A one-dimensional mixture of two Bose gases and two Fermi gases with contact repulsion

Spinless particles fill an infinite line, with ħ = 1, total density 1 and pair potentials λc δ(x − x′). We bound the ground-state energy per particle, E, at λ = 0.02, 0.1, 1 and 10.

Species | Density | Mass | c with A | c with B | c with C | c with D
A (boson) | 0.1 | 1 | 3 | 1 | 1 | 0
B (boson) | 0.2 | 1.25 | 1 | 6 | 5 | 3
C (fermion) | 0.5 | 4 | 1 | 5 | – | 4
D (fermion) | 0.2 | 2 | 0 | 3 | 4 | –

Bounds on E and e(γ) are rounded outwards (lower ones down, upper ones up). Gaps come from the printed numbers.

A Lieb–Liniger gas of density n, inverse mass μ and coupling g has the energy density μn³e(γ)/2, with γ = g/(μn). Here e rises from γ at weak coupling to π²/3, and is enclosed from its integral equation, at the unrounded γ. The lowest state of any symmetry is bosonic, so this is a lower bound for any set of species that share μ and g. Split H into such pieces, where the μ's of those that hold a species add to at most its 1/mass, and the g's of those that hold a pair to at most its λc. The pieces' energies add to a lower bound. Like fermions never meet, so their coupling counts as ∞.

λ | Piece | n | μ | g | γ | e(γ) ≥ | Energy
0.02 | ABC | 0.8 | 0.0058 | 0.02 | 4.31 | 1.646 | 0.00244
0.02 | BCD | 0.9 | 0.02 | 0.06 | 3.33 | 1.435 | 0.01046
0.02 | BC | 0.7 | 0.0044 | 0.02 | 6.49 | 1.982 | 0.00150
0.02 | CD | 0.7 | 0.0041 | 0.02 | 6.97 | 2.038 | 0.00143
0.02 | A | 0.1 | 0.9942 | 0.04 | 0.402 | 0.3044 | 0.00015
0.02 | B | 0.2 | 0.7698 | 0.02 | 0.130 | 0.1111 | 0.00034
0.02 | C | 0.5 | 0.2157 | ∞ | ∞ | 3.289 | 0.04434
0.02 | D | 0.2 | 0.4759 | ∞ | ∞ | 3.289 | 0.00626
So E ≥ 0.0669.
0.1 | ABC | 0.8 | 0.029 | 0.1 | 4.31 | 1.646 | 0.0122
0.1 | BCD | 0.9 | 0.1 | 0.3 | 3.33 | 1.435 | 0.0523
0.1 | BC | 0.7 | 0.022 | 0.1 | 6.49 | 1.982 | 0.0075
0.1 | CD | 0.7 | 0.021 | 0.1 | 6.80 | 2.019 | 0.0073
0.1 | A | 0.1 | 0.971 | 0.2 | 2.06 | 1.070 | 0.0005
0.1 | B | 0.2 | 0.649 | 0.1 | 0.770 | 0.5212 | 0.0014
0.1 | C | 0.5 | 0.078 | ∞ | ∞ | 3.289 | 0.0160
0.1 | D | 0.2 | 0.379 | ∞ | ∞ | 3.289 | 0.0050
So E ≥ 0.102.
1 | BCD | 0.9 | 0.25 | 3 | 13.3 | 2.501 | 0.2279
1 | AB | 0.3 | 0.55 | 1 | 6.06 | 1.926 | 0.0143
1 | A | 0.1 | 0.45 | 2 | 44.4 | 3.013 | 0.0007
1 | D | 0.2 | 0.25 | ∞ | ∞ | 3.289 | 0.0033
So E ≥ 0.246. Unused coupling: AC 1, BB 2, BC 2, CD 1.
10 | BCD | 0.9 | 0.25 | 25 | 111 | 3.174 | 0.2892
10 | AB | 0.3 | 0.3 | 10 | 111 | 3.174 | 0.0129
10 | BD | 0.4 | 0.25 | 4.75 | 47.5 | 3.029 | 0.0242
10 | A | 0.1 | 0.7 | 20 | 286 | 3.244 | 0.0011
So E ≥ 0.327. Unused coupling: AC 10, BB 20.25, BC 25, BD 0.25, CD 15.

From above, a group of species shares one Lieb–Liniger wavefunction, with μ averaged over its particles and g over its pairs. Groups that overlap are independent, and add the mean field λc n n′ for each two of their species. Separate domains divide the line; n is then the density inside one, and its energy is weighted by its share.

λ | Group | Domain (share) | n | μ | g | γ | e(γ) ≤ | Energy
0.02 | A | 1 (1) | 0.1 | 1 | 0.06 | 0.600 | 0.4259 | 0.00021
0.02 | B | 1 (1) | 0.2 | 0.8 | 0.12 | 0.750 | 0.5103 | 0.00163
0.02 | C | 1 (1) | 0.5 | 0.25 | ∞ | ∞ | 3.290 | 0.05141
0.02 | D | 1 (1) | 0.2 | 0.5 | ∞ | ∞ | 3.290 | 0.00658
Mean field adds 0.02180, so E ≤ 0.0817.
0.1 | A | 1 (1) | 0.1 | 1 | 0.3 | 3.00 | 1.353 | 0.0007
0.1 | B | 1 (1) | 0.2 | 0.8 | 0.6 | 3.75 | 1.532 | 0.0049
0.1 | C | 1 (1) | 0.5 | 0.25 | ∞ | ∞ | 3.290 | 0.0514
0.1 | D | 1 (1) | 0.2 | 0.5 | ∞ | ∞ | 3.290 | 0.0066
Mean field adds 0.1090, so E ≤ 0.173.
1 | A | 1 (0.26) | 5/13 | 1 | 3 | 7.80 | 2.127 | 0.0157
1 | D | 1 (0.26) | 10/13 | 0.5 | ∞ | ∞ | 3.290 | 0.0973
1 | B | 2 (0.24) | 5/6 | 0.8 | 6 | 9.00 | 2.235 | 0.1242
1 | C | 3 (0.5) | 1 | 0.25 | ∞ | ∞ | 3.290 | 0.2056
So E ≤ 0.443.
10 | A | 1 (0.26) | 5/13 | 1 | 30 | 78.0 | 3.1277 | 0.02313
10 | D | 1 (0.26) | 10/13 | 0.5 | ∞ | ∞ | 3.2899 | 0.09733
10 | B | 2 (0.27) | 20/27 | 0.8 | 60 | 101 | 3.1638 | 0.13888
10 | C | 3 (0.47) | 50/47 | 0.25 | ∞ | ∞ | 3.2899 | 0.23271
So E ≤ 0.493.

Method | λ = 0.02 | λ = 0.1 | λ = 1 | λ = 10
E ≥, pieces of one species (0.04 s per λ) | 0.0598 | 0.063 | 0.068 | 0.070
E ≥, pieces of up to two species (0.09 s) | 0.0641 | 0.087 | 0.167 | 0.192
E ≥, pieces of up to three species (0.2 s) | 0.0669 | 0.102 | 0.246 | 0.327
E ≥, pieces of up to four species (0.1 s) | 0.0669 | 0.102 | 0.246 | 0.327
E ≤, all independent | 0.0817 | 0.173 | 1.159 | 10.971
E ≤, one group | 0.7978 | 0.798 | 0.798 | 0.798
E ≤, all apart | 0.2565 | 0.354 | 0.590 | 0.704
E ≤, best grouping | 0.0817 | 0.173 | 0.443 | 0.493
best gap/upper bound | 18% | 41% | 44% | 34%